From density inequalities to an energy bound: Sm⁵²⁺

Sm⁵²⁺ (neon-like samarium) has 10 electrons and a fixed nucleus, with H = Σᵢ(−½∇ᵢ² − 62/rᵢ) + W (continuum, nonrelativistic, atomic units), where W sums 1/rᵢⱼ over 45 pairs. A state with density ρ has kinetic energy T ≥ K∫ρ^(5/3) with K = 2.235 (Lieb–Thirring, with Frank, Hundertmark, Jex and Nam's constant), and ⟨W⟩ ≥ D(ρ) − C∫ρ^(4/3) with C = 1.68 (Lieb–Oxford), where D is the Hartree energy. Use them to bound Sm⁵²⁺'s lowest energy E.

Bounds are rounded outwards (lower ones down, upper ones up). Gaps and percentages come from the printed numbers.

The Hartree–Fock determinant 1s² 2s² 2p⁶ ¹S gives E ≤ −7159. It has T = 7160 against K∫ρ^(5/3) = 5243, and a repulsion 103 below its Hartree energy against the allowance C∫ρ^(4/3) = 216 (ρ spherically averaged). So Lieb–Thirring gives away 1917, or 27% of T, and Lieb–Oxford 113.

Without W, Lieb–Thirring gives E ≥ −1.471 × 62² × 10^(1/3) ≥ −12183, where the exact shells give −62²(2/2 + 8/8) ≥ −7688. To keep W, use D(ρ) ≥ ∫Vρ − D(σ), which drops D(ρ − σ) ≥ 0. Here σ is a sum of Gaussians of charges q and radii a, with the potential V = Σq erf(r/a)/r. Then E ≥ 10μ − D(σ) + ∫min[Kρ^(5/3) − Cρ^(4/3) − (62/r − V + μ)ρ], minimized over ρ at each point. With (q, a) = (0.09, 0.0018), (0.55, 0.0082), (2.18, 0.025), (7.17, 0.067) and μ = −320, E ≥ −11660. That is still 3972 below the bare shells.

Instead, apply Lieb–Thirring only to a share ε of T, just to tame the concave term, and keep the rest exact. As f(ρ) = εKρ^(5/3) − Cρ^(4/3) ≥ −C²ρ/(4εK), that costs about εT + 10C²/(4εK) = 7160ε + 3.16/ε, which suggests ε ≈ 0.021. The full bound is best at ε = 0.021, which leaves 10 electrons in h = −0.4895∇² − 62/r + V − C²/(0.084K), a shift of about 15.0. Then (q, a) = (1.36, 0.015), (3.87, 0.058), (4.79, 0.092) gives D(σ) ≤ 622.1 (the unrounded sum of self-energies near 49.2, 103, 99.5 and cross terms near 99.1, 78.9, 192) and, per electron, the lower bounds 1s² −1789.4, 2s² −403.6, 2p⁶ −391.9, so E ≥ −6737.4 − 622.1 ≥ −7360.

A better line under f is a tangent to its convex envelope g, taken at the local value of σ: f(ρ) ≥ g(σ) + g′(σ)(ρ − σ). For ε = 0.026, g = f above ρ = (C/(2εK))³ = 3021, where the determinant has about 2.5 electrons. Now h = −0.487∇² − 62/r + V + g′(σ), with (q, a) = (0.25, 0.0083), (1.42, 0.019), (8.26, 0.076). The tables give its terms at a few radii (adding V's parts as rounded), and then its filled levels beside the unscreened ones.

r | σ | V | g′(σ)
0.01 | 49900 | 23 + 77 + 122 = 222 | 48.8
0.02 | 15700 | 12 + 61 + 120 = 193 | 4.64
0.05 | 2230 | 5 + 28 + 107 = 140 | −12.1
0.1 | 598 | 2.5 + 14.2 + 77.4 = 94.1 | −12.1
0.2 | 3.32 | 1.3 + 7.1 + 41.3 = 49.7 | −12.1

subshell | electrons | −62²/(1.948n²) | determinant's orbital energy | level ≥
1s | 2 | −1973 | −1778 | −1771.3
2s | 2 | −493 | −395 | −400.5
2p | 6 | −493 | −384 | −390.6

With D(σ) ≤ 622.3 (the unrounded sum of self-energies near 3.00, 42.3, 358 and cross terms near 19.3, 30.5, 169) and ∫[σg′(σ) − g(σ)] ≤ 31.8, E ≥ −6687.2 − 622.3 − 31.8 ≥ −7342. Other shares, with σ refitted, give:

ε | constant shift: E ≥ | tangent: E ≥ | gain
0.006 | −7626 | −7626 | none
0.01 | −7445 | −7444 | 1
0.05 | −7492 | −7375 | 117
0.1 | −7873 | −7476 | 397

Evaluating each step in the determinant splits the gap (uncertified):

step | constant, ε = 0.021 | tangent, ε = 0.026
Lieb–Oxford | 113.0 | 113.0
Lieb–Thirring on εT | 40.3 | 49.8
replacing f by a line | 44.7 | 17.4
D(ρ − σ) | 0.2 | 0.1
the rest (orbital relaxation, mesh and rounding) | 2.8 | 2.7

The pointwise, constant and tangent bounds miss the determinant by 63%, 2.8% and 2.6% of its energy. In the last, Lieb–Oxford causes 62% of the gap. The bound −7342 closes 65% of the bare shells' gap. Onsager's smearing, which needs no share of T, gives the best bound, E ≥ −7247. The pointwise, constant and tangent bounds took 0.4, 0.5 and 2 seconds, but the constant one started from the σ of Onsager's bound, which took 2.